Freezing one spin at a time: a lower bound for indole in the Hubbard model

The molecule is C₈H₇N, with the SMILES c1ccc2[nH]ccc2c1. Its nine heavy atoms, numbered in that order, have one π orbital each, and the 10 bonds are 1–2–…–9, 1–9 and 4–8. The Hamiltonian is H = −t Σ hᵢⱼ + Σ εᵢnᵢ + U Σ nᵢ↑nᵢ↓, where hᵢⱼ = Σσ (c†ᵢσ cⱼσ + h.c.) hops along a bond. Here t = 1 and U = 2, so energies are in units of t. The site energy εᵢ is −2.5 on nitrogen 5, and 0 elsewhere.

We bound E₀, the lowest energy of this finite lattice model with 10 π electrons, from below using only 9×9 matrices.

Bounds are rounded outwards (lower ones down, upper ones up), unless marked “about”. Gaps and percentages come from the printed numbers.

The Hückel levels are −3.269, −1.950, −1.356, −0.888, −0.615, 0.834, 1.123, 1.470 and 2.154, so 10 free electrons close a shell below a gap of 1.449. Minimizing the one-body part and the interaction separately gives about −14.16. From above, the best determinant found gives −10.354 and a Lanczos vector of spin 0 over 15,876 determinants gives E₀ ≤ −10.887, a correlation energy of 0.533.

Every multiplet has a state with five electrons of each spin. Write H = H↑ + H↓, where H↑ has the up spins' one-body terms and half of the interaction. The down electrons don't move in H↑ (a Falicov–Kimball model), so its minimum is found by freezing them on five atoms, raising those by 1, and filling the lowest five levels. H↓ has the same minimum. There are 126 patterns, and all were bounded in interval arithmetic in <0.01 s. These are the lowest eight and the highest two. A bond is cut if just one of its ends holds a frozen electron.

frozen on | equivalent patterns | bonds cut | moving electrons there | energy ≥
{1, 3, 4, 6, 8} | 1 | 8 | 1.95 | −5.8648
{2, 4, 6, 8, 9} | 1 | 8 | 1.96 | −5.8602
{1, 2, 3, 6, 8} | 1 | 7 | 1.97 | −5.8386
{1, 2, 4, 6, 9} | 1 | 7 | 2.00 | −5.8361
{1, 3, 6, 8, 9} | 1 | 7 | 1.98 | −5.8311
{2, 3, 4, 6, 9} | 1 | 7 | 2.01 | −5.8272
{1, 2, 4, 6, 8} | 1 | 8 | 2.03 | −5.8209
{2, 4, 6, 7, 9} | 1 | 9 | 2.00 | −5.8205
{4, 5, 6, 7, 8} | 1 | 2 | 2.65 | −5.2660
{1, 2, 3, 5, 9} | 1 | 4 | 2.69 | −5.2548

With {1, 3, 4, 6, 8} frozen, the filled levels are −3.070, −1.483, −0.964, −0.383 and 0.035, and the next is 1.501. Before rounding, the filled levels add up to the table's first energy, so E₀ ≥ 2×(−5.8648) = −11.7296. That closes 74% of the distance from −14.16 to the upper bound and leaves 158% of the correlation energy.

Nothing yet makes the frozen and the moving electrons share one density, as the two spins do at Sᶻ = 0 in any multiplet. Adding Σ wᵢ(nᵢ↑ − nᵢ↓) to H↑ and subtracting it from H↓ leaves H unchanged, and keeps the halves mirror images. A moving electron now pays wᵢ and a frozen one −wᵢ. The table gives densities per spin and atom for the pattern above, each rounded on its own, and tuned values of w, with w₁ = 0.

atom | frozen | moving | trial state | w
1 | 1 | 0.36 | 0.51 | 0
2 | 0 | 0.70 | 0.51 | 0.01
3 | 1 | 0.40 | 0.52 | 0.01
4 | 1 | 0.49 | 0.50 | −0.01
5 | 0 | 0.93 | 0.87 | 0.3
6 | 1 | 0.29 | 0.51 | 0
7 | 0 | 0.72 | 0.55 | 0.04
8 | 1 | 0.41 | 0.52 | 0
9 | 0 | 0.71 | 0.51 | 0

lowest patterns now | bonds cut | filled levels' sum ≥ | Σw over the pattern | energy ≥
{2, 4, 5, 7, 9} | 9 | −5.2192 | 0.34 | −5.5592
{2, 4, 7, 8, 9} | 6 | −5.5187 | 0.04 | −5.5587
{2, 4, 6, 7, 9} | 9 | −5.5152 | 0.04 | −5.5552
{1, 3, 5, 6, 8} | 9 | −5.2451 | 0.31 | −5.5551
{1, 3, 4, 6, 8} | 8 | −5.5534 | 0 | −5.5534
{2, 3, 4, 7, 9} | 7 | −5.5028 | 0.05 | −5.5528

So E₀ ≥ 2×(−5.5592) = −11.1184, and the gap shrinks by 73%, to 43% of the correlation energy. For other electron numbers N the same steps give:

U | N | a lowest pattern at w = 0 | bonds cut | E₀ ≥ | with tuned w | E₀ ≤ (determinant)
2 | 8 | {4, 6, 7, 9} | 7 | −12.911 | −11.808 | −11.018
2 | 12 | {1, 2, 3, 4, 8, 9} | 2 | −7.720 | −7.061 | −6.332